Laser alignment of dibromochlorophosphine at 20 GW/cm²

Treat dibromochlorophosphine (SMILES ClP(Br)Br) as a rigid rotor with polarizabilities 15.6, 13.93 and 10.13 Å³ along its principal axes of inertia a, b and c (B3LYP/def2-TZVPPD), in a linearly polarized, nonresonant laser. With no angular momentum about the polarization, a state is a function of the polarization's direction n = (x, y, z) in that frame. In GHz, with L = −i n×∇ on the unit sphere, rounded rotational constants, a coupling of 0.3163 per Å³·GW/cm² and an isotropic shift dropped,

H = 1.9 L_x² + 0.995 L_y² + 0.698 L_z² − 34.6x² − 24y².

Ignoring nuclear spin, bound the ground level E, the distance δ to the lowest level that is odd under n → −n, and the alignment ⟨x²⟩. All claims are about this model, not about experiment.

Bounds, including derived ones, are rounded outwards (lower ones down, upper ones up). Percentages come from the printed numbers.

Write X = x², Y = y² and Z = z², so that X + Y + Z = 1. Since ‖(iL_x − w·yz)ψ‖² ≥ 0, L_x² ≥ w(Z − Y) − w²YZ for any real w, and cyclically for the other axes. The choices w = (−1.7, 5.2, −3.48) give

1.9 L_x² ≥ −3.23(Z − Y) − 5.491YZ,
0.995 L_y² ≥ 5.174(X − Z) − 26.9048ZX,
0.698 L_z² ≥ −2.42904(Y − X) − 8.4530592XY,

so H ≥ U ≈ −26.997X − 23.199Y − 8.404Z − 5.491YZ − 26.9048ZX − 8.4531XY. A quadratic on a triangle is lowest at a corner, or at a stationary point of an edge or of the inside. The corners give −26.9970, −23.1990 and −8.4040, and the stationary points −27.6389 at (0.846, 0, 0.154), −27.6379 at (0.725, 0.275, 0) and −27.6416 at (0.789, 0.127, 0.084). Hence E ≥ −27.642, where the potential alone gives −34.6.

The table shows what each square is worth, with the other w's optimized again. If the w's add to zero, U is the local energy of the exponential of a quadratic form, as in Barta's method. Slack is the distance to the best upper bound below, −26.922402044, relative to the zero-point energy 7.68.

choice | bound | slack
all three free | −27.642 | 9.4%
sum zero: (−1.71, 5.2, −3.49) | −27.643 | 9.4%
without 1.9 L_x² | −27.874 | 12%
without 0.995 L_y² | −31.20 | 56%
without 0.698 L_z² | −29.06 | 28%

Here the third free parameter gains almost nothing over Barta's form.

From above, |x|⁴ has ⟨x²⟩ = 9/11 and energy 1.693·16/7 − 34.6·9/11 − 24/11, so E ≤ −26.621, too high by 3.9% of the zero-point energy. To converge, keep the spherical harmonics of one parity up to degree J (Ritz's upper bound), and among the rest replace the potential by −34.6. That lowers H and leaves only degree J + 2 coupled, while higher degrees lie above 0.698(J + 4)(J + 5) − 34.6.

J (even, odd) | E | odd level | δ | time
0, 1 | [−34, −19] | [−30.6, −23.8] | [−12, 11] | 8 ms
2, 3 | [−28.0, −26.0] | [−27.06, −26.65] | [−1.1, 1.4] | 10 ms
4, 5 | [−26.943, −26.880] | [−26.8870, −26.8786] | [−0.007, 0.065] | 10 ms
6, 7 | [−26.92258, −26.92171] | [−26.884910, −26.884831] | [0.03680, 0.03775] | 20 ms
8, 9 | [−26.9224029, −26.9223972] | [−26.88489677, −26.88489640] | [0.0375004, 0.0375065] | 30 ms
10, 11 | [−26.922402065, −26.922402044] | [−26.884896724, −26.884896721] | [0.0375053, 0.0375054] | 40 ms

This passes the three squares at J = 4. Without the laser δ would be 1.693, so it is now 0.022 of that. E is concave in the coefficient 34.6 of −x², with slope −⟨x²⟩. It is at least −26.68737 at 34.3 and −27.15813 at 34.9, and at most −26.9224 midway. So (−26.68737 + 26.9224)/0.3 ≤ ⟨x²⟩ ≤ (−26.9224 + 27.15813)/0.3, and the a axis of dibromochlorophosphine has 0.7834 ≤ ⟨x²⟩ ≤ 0.7858. The last Ritz state has means (0.785, 0.127, 0.088) for (X, Y, Z), uncertified.

Gaps and ratios use the printed bounds unless stated. Intermediate decimals and uncertified values are each rounded from full precision.